Eleven impenetrable particles of unequal masses

Point particles of masses 2, 2, 3, 1, 2, 2, 1, 2, 1, 3 and 2 keep that order in a hard box of length 1. H = −Σ(1/mᵢ)∂ᵢ², and ψ vanishes at every contact, so this is a billiard in an 11-simplex. Bound its ground energy E, in units of π².

Bounds are rounded outwards (lower ones down, upper ones up). Percentages come from the printed bounds.

Equal masses m are free fermions with E = 506/m, and adding mass lowers E, so 506/3 ≤ E ≤ 506.

Let s₀, …, s₁₁ be the gaps. Their product φ is positive, and its local energy Hφ/φ, whose minimum is a lower bound (Barta), is 1/(s₀s₁) + 1/(s₁s₂) + 2/(3s₂s₃) + 2/(s₃s₄) + 1/(s₄s₅) + 1/(s₅s₆) + 2/(s₆s₇) + 1/(s₇s₈) + 2/(s₈s₉) + 2/(3s₉s₁₀) + 1/(s₁₀s₁₁). Apply AM–GM with the weights (7, 5, 4, 8, 5, 5, 8, 4, 8, 3, 7)/64. The resulting monomial is least at s = (7, 12, 9, 12, 13, 10, 13, 12, 12, 11, 10, 7)/128, so π²E ≥ 8×64³/(7¹⁴·8²⁸·9¹²·10³⁵·11¹¹·12⁵²·13²⁶·14¹⁴)^(1/64), or E ≥ 183.0.

Dropping the kinetic energy of every (k + 1)-th particle turns it into a wall that may stand anywhere. A block between walls costs e/length², and by Hölder the blocks together cost at least (Σ∛e)³. Unequal blocks are triangles and tetrahedra, certified by finite elements. Their e and all cube roots are rounded down.

k | frozen particles | blocks' masses and e | cost
1 | 1, 3, 5, 7, 9, 11 | (2) 1/2; (1) 1; (2) 1/2; (2) 1/2; (3) 1/3 | (0.793 + 1 + 0.793 + 0.793 + 0.693)³ ≥ 67.51
1 | 2, 4, 6, 8, 10 | (2) 1/2; (3) 1/3; (2) 1/2; (1) 1; (1) 1; (2) 1/2 | (0.793 + 0.693 + 0.793 + 1 + 1 + 0.793)³ ≥ 130.4
2 | 1, 4, 7, 10 | (2, 3) 2.062; (2, 2) 5/2; (2, 1) 3.643; (2) 1/2 | (1.272 + 1.357 + 1.538 + 0.793)³ ≥ 122.0
2 | 2, 5, 8, 11 | (2) 1/2; (3, 1) 3.111; (2, 1) 3.643; (1, 3) 3.111 | (0.793 + 1.459 + 1.538 + 1.459)³ ≥ 144.6
2 | 3, 6, 9 | (2, 2) 5/2; (1, 2) 3.643; (1, 2) 3.643; (3, 2) 2.062 | (1.357 + 1.538 + 1.538 + 1.272)³ ≥ 185.6
3 | 1, 5, 9 | (2, 3, 1) 8.346; (2, 1, 2) 8.892; (3, 2) 2.062 | (2.028 + 2.071 + 1.272)³ ≥ 154.9
3 | 2, 6, 10 | (2) 1/2; (3, 1, 2) 7.924; (1, 2, 1) 11.72; (2) 1/2 | (0.793 + 1.993 + 2.271 + 0.793)³ ≥ 200.2
3 | 3, 7, 11 | (2, 2) 5/2; (1, 2, 2) 9.163; (2, 1, 3) 7.924 | (1.357 + 2.092 + 1.993)³ ≥ 161.1
3 | 4, 8 | (2, 2, 3) 6.125; (2, 2, 1) 9.163; (1, 3, 2) 8.346 | (1.829 + 2.092 + 2.028)³ ≥ 210.5

Each particle moves in k of its k + 1 rows, so E ≥ 67.51 + 130.4 ≥ 197.9, E ≥ (122.0 + 144.6 + 185.6)/2 ≥ 226.1 and E ≥ (154.9 + 200.2 + 161.1 + 210.5)/3 ≥ 242.2. From above, try Πsᵃ, with a power a for each gap.

gap | adjacent Σ1/m | a | Σ(1/m)/(2a − 1) | mean s
s₀ | 1/2 | 5/4 | 1/3 | 3.5/50 = 0.070
s₁ | 1/2 + 1/2 = 1 | 3/2 | 1/2 | 4/50 = 0.080
s₂ | 1/2 + 1/3 = 5/6 | 3/2 | 5/12 | 4/50 = 0.080
s₃ | 1/3 + 1 = 4/3 | 7/4 | 8/15 | 4.5/50 = 0.090
s₄ | 1 + 1/2 = 3/2 | 7/4 | 3/5 | 4.5/50 = 0.090
s₅ | 1/2 + 1/2 = 1 | 3/2 | 1/2 | 4/50 = 0.080
s₆ | 1/2 + 1 = 3/2 | 7/4 | 3/5 | 4.5/50 = 0.090
s₇ | 1 + 1/2 = 3/2 | 7/4 | 3/5 | 4.5/50 = 0.090
s₈ | 1/2 + 1 = 3/2 | 7/4 | 3/5 | 4.5/50 = 0.090
s₉ | 1 + 1/3 = 4/3 | 7/4 | 8/15 | 4.5/50 = 0.090
s₁₀ | 1/3 + 1/2 = 5/6 | 3/2 | 5/12 | 4/50 = 0.080
s₁₁ | 1/2 | 5/4 | 1/3 | 3.5/50 = 0.070

With Σ(2a + 1) = 50 and the fourth column's sum, Dirichlet's integral gives π²E ≤ 49×48×(179/30)/4. A polynomial factor improves on it:

degree | terms | E ≤ | excess over 242.2 | time
0 | 1 | 355.5 | 47% | 10 ms
1 | 12 | 353.0 | 46% | 10 ms
2 | 78 | 328.1 | 35% | 20 ms
3 | 364 | 320.6 | 32% | 0.5 s

So 242.2 ≤ E ≤ 320.6, where the lower bound is that of k = 3. The last trial state has the mean gaps (0.064, 0.080, 0.077, 0.090, 0.093, 0.082, 0.094, 0.094, 0.094, 0.090, 0.076, 0.064), which as rounded add up to 0.998.